Random pinning in a harmonic Shastry–Sutherland lattice: the zero-point energy

Atoms of mass 1 on the infinite Shastry–Sutherland lattice (a square lattice with orthogonal diagonals in every second square) have one displacement x each. A site has 4 square bonds and 1 diagonal bond. A bond costs ½K(x_i − x_j)², with K = 1 (square) and 2 (diagonal), and each site has a tether 2x². Independently, with probability 1/2, each tether is removed.
Bound the quantum ground-state energy per atom, e, with ħ = 1.

Bounds and ranges, including those in percent, are rounded outwards (lower ends down, upper ends up). Gaps and other percentages come from the printed bounds.

Let ξ = 1 or 0 be the factor on a tether's stiffness, so that ξ_k = ⟨ξᵏ⟩ = 1/2 for every k ≥ 1. With D the force-constant matrix in mass-weighted coordinates, e = ½ tr √D per atom. This is 1.563117 to 1.563118 if every ξ = 1, and 1.174732 to 1.174757 if every ξ = 0. It is jointly concave in the ξ's and, as a trace norm, jointly convex in their square roots. By Jensen's inequality, the uniform crystal with ξ = 1/2 gives e ≤ 1.3875, and that with ξ = 1/4 = ⟨√ξ⟩² gives e ≥ 1.2881. Raising one ξ lowers D^(−1/2), and with it the slope of e in any other, so e is also concave in the probability. Two pure domains thus give e ≥ 1/2 × 1.563117 + 1/2 × 1.174732 ≥ 1.3689.

At most μ₀ = 1 mode per atom can have ω > 0. The moments μ_k = tr Dᵏ per atom are sums over closed walks on the atoms. Staying has the weight (6 + 4ξ)/m, and stepping along a bond −K/m. Using one tether j times brings a factor ξ_j:
μ₁ = 6 + 4ξ₁ = 8
μ₂ = 44 + 48ξ₁ + 16ξ₂ = 76
μ₃ = 348 + 528ξ₁ + 288ξ₂ + 64ξ₃ = 788
μ₄ = 2852 + 5568ξ₁ + 3968ξ₂ + 256ξ₁² + 1536ξ₃ + 256ξ₄ = 8580

Now 2e sums ω over the modes, and μ_k sums ω²ᵏ. By Hölder's inequality, e ≤ ½√(μ₀μ₁) ≤ 1.4143 and e ≥ ½√(μ₁³/μ₂) ≥ 1.2977. Polynomials that are nonnegative for ω ≥ 0 and have no odd power beyond ω, summed over the modes, do better:
(ω − 2)²(ω − 3)²(ω² + 10ω + 31) = ω⁶ − 32ω⁴ + 583ω² − 1500ω + 1116 ≥ 0, so 3000e ≤ 1116μ₀ + 583μ₁ − 32μ₂ + μ₃, or e ≤ 1.3787.
ω(ω − 3)⁴(ω³ + 12ω² + 52.2ω + 86.4) = ω⁸ − 37.8ω⁶ + 567ω⁴ − 5103ω² + 6998.4ω ≥ 0, so 13996.8e ≥ 5103μ₁ − 567μ₂ + 37.8μ₃ − μ₄, or e ≥ 1.3530.

Such polynomials with n double roots need the moments up to μ_2n, and the best roots are Gauss nodes. The moments are exact, from an expansion in the fluctuations of ξ with the listed number of terms.
n | μ_2n/μ_(2n−1) | terms | e ≥ | e ≤ | gap/upper bound | seconds from n − 1 to n
2 | 10.9 | 28 | 1.3600 | 1.3762 | 1.2% | 0.002
3 | 11.5 | 96 | 1.3697 | 1.3734 | 0.27% | 0.003
4 | 11.7 | 315 | 1.37195 | 1.37298 | 0.075% | 0.004
5 | 11.9 | 997 | 1.372602 | 1.372890 | 0.021% | 0.008
6 | 12.0 | 3085 | 1.372780 | 1.372870 | 0.0066% | 0.02
8 | 12.2 | 28198 | 1.372854 | 1.372865 | 0.00080% | 0.3
In all, 1.372854 ≤ e ≤ 1.372865.

The random mixture lies 0.286% to 0.288% above two pure domains. At other probabilities, with n = 11:
probability | μ₁ | μ₂ | e ≥ | e ≤ | excess over domains
0.1 | 9.6 | 101.6 | 1.525462 | 1.525463 | 0.077% to 0.078%
0.25 | 9 | 92 | 1.468637 | 1.468638 | 0.177% to 0.179%
0.75 | 7 | 60 | 1.275332 | 1.275342 | 0.273% to 0.277%
0.9 | 6.4 | 50.4 | 1.215506 | 1.215579 | 0.157% to 0.166%